The total spin of the ground state of a Heisenberg magnet on a graph of six sites and nine bonds

Site i has spin sᵢ and spin vector Sᵢ (ħ = 1). How large can the total spin of a ground state be, and how much does a larger spin cost?
  (a) H = S₁·S₂ + S₂·S₃ + S₂·S₄ + S₃·S₄ + S₃·S₅ + S₃·S₆ + S₄·S₅ + S₄·S₆ + 2S₅·S₆, with spin 1/2 on sites 1 and 2; 1 on sites 3, 4, 5 and 6
  (b) H = 3S₁·S₂ + 2S₂·S₃ + 2S₂·S₄ + 4S₃·S₄ + 4S₃·S₅ + 4S₃·S₆ + 4S₄·S₅ + 4S₄·S₆ + 3S₅·S₆, with all spins 1/2

Bounds are rounded outwards (lower ones down, upper ones up). Percentages come from the rounded numbers as printed.

(a) First take the state with
  the singlets S₁·S₂ = −3/4, S₃·S₄ = S₅·S₆ = −2
A bond between separate factors of the state gives ⟨Sᵢᶻ⟩⟨Sⱼᶻ⟩. This gives ⟨H⟩ = −3/4 − 2 + 2·(−2) = −27/4 = −6.75.

If the spins of two groups of sites add up to p ≥ q, the scalar product of their spin vectors is at least −q(p + 1). Over all pairs of a group with total spin S, Σ Sᵢ·Sⱼ = [S(S+1) − Σ sᵢ(sᵢ+1)]/2. Two groups of sites whose spins add up to p and q have, at total spin S, a scalar product of at least [S(S+1) − p(p+1) − q(q+1)]/2. When a block's field μ equals one of its allowed values of S, S(S+1)/2 − μS is least there. A multiplet of spin 2 or more has a member with Σᵢ Sᵢᶻ ≥ 2. On it, write H as the sum of the left sides in
  −S₁ᶻ ≥ −1/2
  S₁·S₂ − (S₁ + S₂)ᶻ ≥ (2 − 2·(3/4))/2 − 1 = −3/4
  (1/3)[S₅·S₆ − (S₅ + S₆)ᶻ] ≥ (1/3)[(2 − 2·2)/2 − 1] = −2/3
  (1/3)S₂·(S₃ + S₄) ≥ −(1/3)·(1/2)·3 = −1/2
  (2/3)[S₂·S₃ + S₂·S₄ + S₃·S₄ − (3/2)(S₂ + S₃ + S₄)ᶻ] ≥ (2/3)[(15/4 − 3/4 − 2·2)/2 − 9/4] = −11/6
  (1/3)[S₃·S₄ + S₃·S₅ + S₃·S₆ + S₄·S₅ + S₄·S₆ + S₅·S₆ − (S₃ + S₄ + S₅ + S₆)ᶻ] ≥ (1/3)[(2 − 4·2)/2 − 1] = −4/3
  (2/3)[S₃·S₅ + S₃·S₆ + S₅·S₆ − (S₃ + S₅ + S₆)ᶻ] ≥ (2/3)[(2 − 3·2)/2 − 1] = −2
  (2/3)[S₄·S₅ + S₄·S₆ + S₅·S₆ − (S₄ + S₅ + S₆)ᶻ] ≥ −2
  2Σᵢ Sᵢᶻ ≥ 4
The shared terms add up: −1 − 1 + 2 = 0 for S₁ᶻ; −1 − (2/3)·(3/2) + 2 = 0 for S₂ᶻ; 1/3 + 1/3 + 2/3 + 2/3 = 2 for S₅·S₆; −1/3 − 1/3 − 2/3 − 2/3 + 2 = 0 for S₅ᶻ, S₆ᶻ; 1/3 + 2/3 = 1 for S₂·S₃, S₂·S₄, S₃·S₅, S₃·S₆, S₄·S₅, S₄·S₆; 2/3 + 1/3 = 1 for S₃·S₄; −(2/3)·(3/2) − 1/3 − 2/3 + 2 = 0 for S₃ᶻ, S₄ᶻ. So its energy is at least −67/12 ≥ −5.5834.

Every ground state therefore has spin at most 1, and reaching spin 2 costs at least −67/12 + 27/4 = 7/6 ≥ 1.1666. Numerically (uncertified) the two energies are −6.750 and −4.750, so that is 58% of the true cost.

(b) First take 2a + 3b − c − d, where a = (1,2)(3,5)(4,6), b = (1,2)(3,6)(4,5), c = (1,5)(2,3)(4,6), d = (1,6)(2,4)(3,5) are products of singlets (↑↓ − ↓↑)/√2. Between two of them, Sᵢ·Sⱼ is −3/4 or 3/4 times the overlap if their bonds link i to j in an odd or even number of steps, and otherwise 0. So
  ⟨a|H|a⟩ = (3/4)(−3 − 4 − 4) = −33/4
  ⟨a|b⟩ = 1/2, ⟨a|H|b⟩ = (3/8)(−3 + 4 − 4 − 4 − 4 − 4 + 3) = −9/2
  ⟨a|c⟩ = −1/2, ⟨a|H|c⟩ = (−3/8)(−3 − 2 − 4 − 4) = 39/8
  ⟨a|d⟩ = −1/2, ⟨a|H|d⟩ = (−3/8)(−3 − 2 − 4 − 4) = 39/8
  ⟨b|H|b⟩ = (3/4)(−3 − 4 − 4) = −33/4
  ⟨b|c⟩ = −1/4, ⟨b|H|c⟩ = (−3/16)(−3 − 2 − 2 + 4 − 4 − 4 − 4 − 4 + 3) = 3
  ⟨b|d⟩ = −1/4, ⟨b|H|d⟩ = (−3/16)(−3 − 2 − 2 + 4 − 4 − 4 − 4 − 4 + 3) = 3
  ⟨c|H|c⟩ = (3/4)(−2 − 4) = −9/2
  ⟨c|d⟩ = 1/4, ⟨c|H|d⟩ = (3/16)(−3 − 2 − 2 + 4 − 4 − 4 − 4 − 4 + 3) = −3
  ⟨d|H|d⟩ = (3/4)(−2 − 4) = −9/2
and ⟨H⟩ = [4·(−33/4) + 12·(−9/2) − 4·(39/8) − 4·(39/8) + 9·(−33/4) − 6·3 − 6·3 − 9/2 + 2·(−3) − 9/2]/[4 + 12·(1/2) − 4·(−1/2) − 4·(−1/2) + 9 − 6·(−1/4) − 6·(−1/4) + 1 + 2·(1/4) + 1] = −335/38 ≤ −8.8157.

A multiplet of spin 1 or more has a member with Σᵢ Sᵢᶻ ≥ 1. On it, write H as the sum of the left sides in
  3[S₁·S₂ − (S₁ + S₂)ᶻ] ≥ 3[(2 − 2·(3/4))/2 − 1] = −9/4
  (S₃ + S₄)·(S₂ + S₅ + S₆) ≥ −1·(5/2) = −5/2
  S₂·S₃ + S₂·S₄ + S₃·S₄ ≥ (3/4 − 3·(3/4))/2 = −3/4
  3[S₃·S₄ + S₃·S₅ + S₃·S₆ + S₄·S₅ + S₄·S₆ + S₅·S₆ − (S₃ + S₄ + S₅ + S₆)ᶻ] ≥ 3[(2 − 4·(3/4))/2 − 1] = −9/2
  3Σᵢ Sᵢᶻ ≥ 3
Here −3 + 3 = 0 for S₁ᶻ, S₂ᶻ, S₃ᶻ, S₄ᶻ, S₅ᶻ, S₆ᶻ; 1 + 1 = 2 for S₂·S₃, S₂·S₄; 1 + 3 = 4 for S₃·S₅, S₃·S₆, S₄·S₅, S₄·S₆, S₃·S₄. So its energy is at least −7.

Every ground state therefore has spin 0, and reaching spin 1 costs at least −7 + 335/38 = 69/38 ≥ 1.8157. Numerically the two energies are −8.817 and −6.381, so that is 75% of the true cost.